A particle in a convex quadrilateral

The vertices are A(0, 0), B(2, 0), C(3, 2) and D(0, 2). Bound the lowest eigenvalue λ of the continuum −∇² with hard walls.

Bounds are rounded outwards (lower ones down, upper ones up), and mean energies are rounded up. Gaps and errors come from the printed bounds.

Each side has a linear function d that vanishes on it, and a point's distance from it is d/|∇d|.

side | function | length | value at (1, 1) | length/distance
AB | d₁ = y | 2 | 1 | 2
BC | d₂ = y + 4 − 2x | √5 | 3 | 5/3
CD | d₃ = 2 − y | 3 | 1 | 3
DA | d₄ = x | 2 | 1 | 2

The area is S = 5, the perimeter P = 9.2361, and the last column adds up to Q = 8.6667. As d₁ + d₃ = 2, the inradius is R ≤ 2/(1 + 1) ≤ 1.000. With j = 2.4048255… the first zero of J₀, the classical inequalities for convex regions give:

name | inequality | bound
Hersch | λ ≥ (π/2R)² | 2.467
Makai | λ ≥ (πP/4S)² | 2.104
Faber–Krahn | λ ≥ πj²/S | 3.633
Pólya–Szegő | λ ≤ j²Q/2S | 5.013
Pólya | λ ≤ (πP/2S)² | 8.420

Next, |∇ψ|² = (1/10)(∂xψ + 3∂yψ)² + (1/10)(3∂xψ − ∂yψ)². The longest chords in these directions are (2/3)×(1, 3) (between B and (8/3, 2)) and (6/7)×(3, −1) (between D and (18/7, 8/7)). On a chord t×v, the squared derivative along v costs at least π²/t², so λ ≥ π²(9/40 + 49/360) ≥ 3.564.

Barta's bound is the infimum of −∇²φ/φ for a positive φ. With φ = d₁^0.6 d₂^0.7 d₃ d₄ that ratio is

0.24/d₁² + 1.05/d₂² − 0.84/(d₁d₂) + 1.2/(d₁d₃) + 1.4/(d₂d₃) + 2.8/(d₂d₄).

Exact Bernstein coefficients on 12 triangles show it to be at least 2.66. At (1, 1), where d = (1, 3, 1, 1), it is 2.677. This bound is below Faber–Krahn's.

Crouzeix–Raviart elements prove λ₂ ≥ 8.85, so Temple's bound is mean − variance/(8.85 − mean). The trial states are d₁d₂d₃d₄ times a polynomial. The mean energy and variance below belong to the polynomial that is best for Temple, and Rayleigh's upper bound has its own.

degree | terms | mean | variance | Temple | Rayleigh | gap/Rayleigh | time
0 | 1 | 4.479 | 7.30 | 2.808 | 4.479 | 37% | 7 ms
1 | 3 | 4.234 | 1.77 | 3.850 | 4.220 | 8.8% | 9 ms
2 | 6 | 4.164 | 0.4922 | 4.058 | 4.156 | 2.4% | 10 ms
4 | 15 | 4.2762 | 0.761 | 4.109 | 4.148 | 0.94% | 20 ms
6 | 28 | 4.375 | 1.12 | 4.124 | 4.147 | 0.55% | 30 ms
8 | 45 | 4.274 | 0.655 | 4.130 | 4.14630 | 0.39% | 50 ms

Lehmann–Goerisch with 341 quintic finite-element functions gives 4.146185 ≤ λ ≤ 4.146187. Measured from the latter, Temple's error at degree 8 is about 140 times Rayleigh's. At B, with 116.6°, ψ grows as r^1.54, but these polynomials as r².